Three different atoms in a one-dimensional trap

Atoms A, B and C of masses 2, 3 and 4 move on a continuous line, each in a harmonic trap with ħ = ω = 1. Pairs repel by gδ(x − x′), with g(AB) = 1, g(AC) = 10 and g(BC) = 3. E is the second level of odd parity of the internal motion, without the centre of mass's ½.

Bounds are rounded outwards (lower ones down, upper ones up). Gaps come from the printed numbers.

In mass-scaled coordinates this is a plane oscillator, where a pair of reduced mass μ makes a δ line of strength γ = g√μ: 1√(6/5) = 1.0954 for AB, 10√(4/3) = 11.547 for AC and 3√(12/7) = 3.9279 for BC. Each ordering fills a wedge of angle φ, with cos²φ = (6/5) × (4/3)/2² = 2/5 (50.768°) for BAC, cos²φ = (6/5) × (12/7)/3² = 8/35 (61.439°) for ABC and cos²φ = (4/3) × (12/7)/4² = 1/7 (67.792°) for ACB. Free levels are 2, 2, 4, 4, 4, 4, 6, 6, …, and hard cores on all three pairs give 1 + 180°/61.439° in ABC, so 2 ≤ E ≤ 3.930.

In the free states with (1, 0) and (0, 1) quanta along and across AB, √π V = 1.0954 × [[1, 0], [0, 0]] + 11.547 × [[2/5, 0.4899], [0.4899, 3/5]] + 3.9279 × [[8/35, −0.4199], [−0.4199, 27/35]] ≈ [[6.612, 4.008], [4.008, 9.958]], with eigenvalues 3.942 and 12.628, so first order estimates 2 + 12.628/√π = 9.125, beyond even the hard-core value.

Weinstein weakens each line by letting it act on only n Hermite modes. With G their free resolvent, each negative eigenvalue of 1/γ + G(ε) is a level lifted above ε. Take ε = 3.31 and the mode x exp(−x²/2), which leaves 1.81 for the motion across. On one line G = Γ(−0.655)/2Γ(−0.155) = 0.2737. Between lines whose directions differ by θ, √π G = Σⱼ C(2j, j) 4⁻ʲ cos²ʲ⁻¹θ (cos²θ − 2j sin²θ)/(2j + 2 − ε):
AB and AC, θ = 50.768°: √(2/5) × [−1/1.31 − (2/5)/0.69 − (3/10)/2.69 − (4/25)/4.69 − (77/1000)/6.69 + …], so the whole series gives G = −0.5376
AB and BC, θ = 61.439°: √(8/35) × [−1/1.31 − (23/35)/0.69 − (12/49)/2.69 − (88/1225)/4.69 − 0.0194/6.69 + …], so G = −0.4925
AC and BC, θ = 180° − 67.792°: −√(1/7) × [−1/1.31 − (11/14)/0.69 − (69/392)/2.69 − (25/784)/4.69 − 0.00535/6.69 + …], so G = 0.4212.
On AB, AC and BC, 1/γ + G = [[0.9129 + 0.2737, −0.5376, −0.4925], [−0.5376, 0.0866 + 0.2737, 0.4212], [−0.4925, 0.4212, 0.2546 + 0.2737]], with eigenvalues −0.0031, 0.306 and 1.77. Of two free levels under 3.31, one can stay, so E ≥ 3.31. At 3.36, [[1.237, −0.545, −0.505], [−0.545, 0.410, 0.434], [−0.505, 0.434, 0.578]] lifts zero of two, too few.

Rayleigh–Ritz with polynomials in each wedge's polar coordinates gives upper bounds. Gaps are relative to the shift from 2, about 1.40.
n | trial functions | lower | upper | gap | time
1 | hard cores | 3.31 | 3.93 | 44% | 0.13 s
2 | 18 | 3.396 | 3.422 | 1.9% | 0.14 s
4 | 60 | 3.40121 | 3.40176 | 0.039% | 0.17 s
8 | 126 | 3.401661 | 3.401730 | 0.0049% | 0.23 s
16 | 270 | 3.4017187 | 3.4017288 | 0.00072% | 0.47 s
32 | 432 | 3.4017271 | 3.4017288 | 0.00012% | 1.1 s
So 3.4017271 ≤ E ≤ 3.4017288. Eight modes give 3.366 without AB (whose trial ⟨V⟩ is 0.051), 3.019 without AC (whose trial ⟨V⟩ is 0.103) and 3.262 without BC (whose trial ⟨V⟩ is 0.108).

The same methods enclose the other low levels of this symmetry.
level | free | bounds (lower at n = 8) | all cores hard
lowest | 2 | [2.997440, 2.997496] | 1 + 180°/67.792° ≈ 3.655 in ACB
third | 4 | [4.158676, 4.158684] | 1 + 180°/50.768° ≈ 4.546 in BAC
fourth | 4 | [4.91464, 4.91484] | 3 + 180°/67.792° ≈ 5.655 in ACB
fifth | 4 | [5.34931, 5.34961] | 3 + 180°/61.439° ≈ 5.930 in ABC
sixth | 4 | [5.719167, 5.719172] | 1 + 360°/67.792° ≈ 6.310 in ACB

Scaling all couplings:
g(AB), g(AC), g(BC) | lower at n = 16 | upper
0.1, 1, 0.3 | 2.5093580 | 2.5093588
0.5, 5, 1.5 | 3.1749535 | 3.1749610
2, 20, 6 | 3.541633 | 3.541644
10, 100, 30 | 3.8153880 | 3.8153967